Bounds from closed walks for the Hubbard model on the square lattice of staggered dimers at n = 1

Spin-½ electrons move on an infinite two-dimensional lattice with sites A and B in each cell. Each cell's bonds, with the far end's cell offset in brackets, are of three types:
  α (dimers): A–B, with t = 1
  β (between dimers): B–A(1,0), B–A(0,1), with t = 0.8
  γ (between dimers): B–A(1,1), with t = 0.8
Each site has four bonds.

  H = −Σ_bonds t T_ij + Σ_sites U d_i,

with T_ij = Σ_σ (c†_iσ c_jσ + h.c.), n_i = n_i↑ + n_i↓ and d_i = n_i↑ n_i↓. Here U = 1. There is n = 1 electron per site, and e is the ground-state energy per site. What do closed walks prove about e and ⟨d⟩?

Bounds are rounded outwards (lower ones down, upper ones up). Gaps come from the printed bounds, as does the percentage after “at least”, which is rounded down.

The Langer–Mattis bound. The lattice is bipartite, with A on one side and B on the other, so averaging over particle–hole conjugation makes every ⟨n_iσ⟩ = ½. Then b_iσ = (2n_i,−σ − 1)c_iσ has {b, b†} = 1 and ⟨{c, b†}⟩ = 0, so c and b obey Pauli's principle as two orbitals would. Since d = (c†b + b†c)/4 + n_σ/2, H is quadratic in them apart from U/4 per site, and a level ε of the hopping matrix gives the block [[ε, 0.125], [0.125, 0]] for each spin. Filling the negative levels gives
  e ≥ 0.25 − avg √(ε² + 0.0625),
where avg is the mean over that matrix's spectrum. The Fermi sea in a staggered magnetic field ±Δ has ⟨d_i⟩ = ¼ − m_i², m_i being its staggered shift of ⟨n_i↑⟩. With |U|m² ≥ 2Δm − Δ²/|U|,
  e ≤ 0.25 + Δ² − avg √(ε² + Δ²).

At wave vector k the levels solve ε² − 2.92 − 2.88 cos k₁ − 2.88 cos k₂ − 1.6 cos(k₁ + k₂) − 1.28 cos(k₁ − k₂) = 0. Let w count the walks of j steps to each site, weighted by the product of their t. Then Σw², averaged over the start, is M_2j = avg ε^2j.
  From A (and likewise B), by j:
    1: 1 on B; 0.8 on B(−1,−1), B(−1,0), B(0,−1). Σw² = 2.92.
    2: 2.92 on A; 1.44 on A(−1,0), A(0,−1), A(0,1), A(1,0); 0.8 on A(−1,−1), A(1,1); 0.64 on A(−1,1), A(1,−1). Σw² = 18.92.
    3: 5.864 on B; 5.44 on B(−1,−1), B(−1,0), B(0,−1); 2.08 on B(0,1), B(1,0); 1.792 on B(−2,−1), B(−1,−2), B(−1,1), B(1,−1); 1.664 on B(−2,0), B(0,−2); 0.8 on B(1,1); 0.64 on B(−2,−2); 0.512 on B(−2,1), B(1,−2). Σw² ≈ 151.78.
    4: 18.92 on A; 12.5568 on 4 sites; 8.8192 on A(−1,−1), A(1,1); 7.8848 on A(−1,1), A(1,−1); 3.0976 on 4 sites; 2.304 on 4 sites; 1.8432 on 4 sites; 0.64 on A(−2,−2), A(2,2); 0.4096 on A(−2,2), A(2,−2). Σw² ≈ 1342.9.
Carried on to j = 6, this gives M_2 = 2.92, M_4 = 18.92, M_6 ≈ 151.78, M_8 ≈ 1342.9, M_10 ≈ 12572 and M_12 ≈ 122110. Numbers marked ≈ are rounded from exact fractions, which the later steps use.

In x = ε², the square root has negative even derivatives and positive odd ones. So Gauss's quadrature overestimates its mean, and Radau's, with an extra node at x = 0, underestimates it.
  One Gauss node, at M_2: e ≥ 0.25 − √(2.92 + 0.0625) ≥ −1.4770.
  One Radau node, at M_4/M_2 = 473/73 with weight M_2²/M_4 ≈ 0.45066, and Δ = 0.3: 0.25 + 0.09 − (0.54934) × 0.3 − (0.45066)√(473/73 + 0.09) gives e ≤ −0.9798.
More nodes are zeros of the orthogonal polynomials P_(j+1) = εP_j − a_j P_(j−1), with a_j = 2.92, 6496/1825, ≈2.8080, ≈3.0297, ≈2.8894, ≈2.9064. An equation with ≈ has rounded coefficients, and the nodes solve the exact one. Each sum is of weight × square root, and its bound is certified from unrounded values.
  Gauss, to M_6: x² − 9.2875x + 8.1995 ≈ 0 at 0.98794 and 8.29955; 0.73575 × 1.02491 + 0.26425 × 2.89172 ≈ 1.51821, so e ≥ −1.2683.
  Radau, to M_8, Δ = 0.23: x² − 12.317x + 27.83 ≈ 0 at 2.98084 and 9.33632; 0.38749 × 0.23000 + 0.44034 × 1.74176 + 0.17217 × 3.06418 ≈ 1.38365, so e ≤ −1.0807.
  Gauss, to M_10: x³ − 15.207x² + 54.665x − 23.691 ≈ 0 at 0.50088, 4.75190 and 9.95373; 0.57930 × 0.75059 + 0.29945 × 2.19417 + 0.12125 × 3.16484 ≈ 1.47560, so e ≥ −1.2256.
  Radau, to M_12, Δ = 0.19: x³ − 18.113x² + 90.464x − 104.58 ≈ 0 at 1.65341, 6.11327 and 10.34626; 0.29971 × 0.19000 + 0.39081 × 1.29981 + 0.21927 × 2.47979 + 0.09021 × 3.22217 ≈ 1.39934, so e ≤ −1.1132.
Walks of 16 steps give −1.2109 ≤ e ≤ −1.1280, and of 24 steps give −1.2014 ≤ e ≤ −1.1410, and of 32 steps give −1.1990 ≤ e ≤ −1.1465, in <0.1 s. By Radau's rule the lower formula is at most −1.1961.

Anderson's bound instead spreads one cell of H − μN over equivalent terms of an operator h on the sites A00 B00 A01 B01 A10 A11, numbered from 1, and takes its lowest level over all particle numbers. Sites are named by position, so B10 is site B of cell (1,0). The best weights, at μ = 0.5, round to
  h = −T_12 − 0.8 T_23 − 0.8 T_25 − 0.8 T_26 + 2 d_2 − n_2.
With 0, 1, 2, … electrons the lowest levels are about 0.00, −2.28, −3.954, −3.954, −3.954, −3.954, −3.954, −3.954, −3.954, −3.954, −3.954, −2.28, 0.00. The proved minimum gives e ≥ [−3.9540 + 0.5 × 2]/2 = −1.4770.
Below, U varies, and the best bounds' gap is relative to |upper bound|.
U | Langer–Mattis | cluster | upper bound | gap
0.25 | −1.3496 | −1.6475 | −1.3284 | 1.6%
0.5 | −1.2950 | −1.5884 | −1.2673 | 2.2%
1 | −1.1990 | −1.4770 | −1.1465 | 4.6%
2 | −1.0452 | −1.2801 | −0.9211 | 13%
4 | −0.8264 | −0.9705 | −0.6136 | 35%
The cluster is better in no row. At large U the two formulas tend to −5.84/|U| and −2.92/|U|.

At U = 1, a Hartree–Fock state with no appreciable local spins and about equal densities on all sites improves the upper bound to −1.1551, so at least 16% of the gap between the two 32-step bounds lies on the upper side. Thus −1.1990 ≤ e ≤ −1.1551. The lower bound comes from walks of 32 steps, by a separate certificate that is not shown. Since e is concave in U with slope ⟨d⟩, the chord to U = 2 gives ⟨d⟩ ≥ (−1.0452 + 1.1551)/1 ≥ 0.109, and that to U = 0 gives ⟨d⟩ ≤ (−1.1551 + 1.4095)/1 ≤ 0.255, no better than the obvious ¼. The bound −1.4095 at U = 0 is from the same Gauss rule. Uncertified, the 32-step lower bound's slope is 0.177, and the best trial state has 0.250.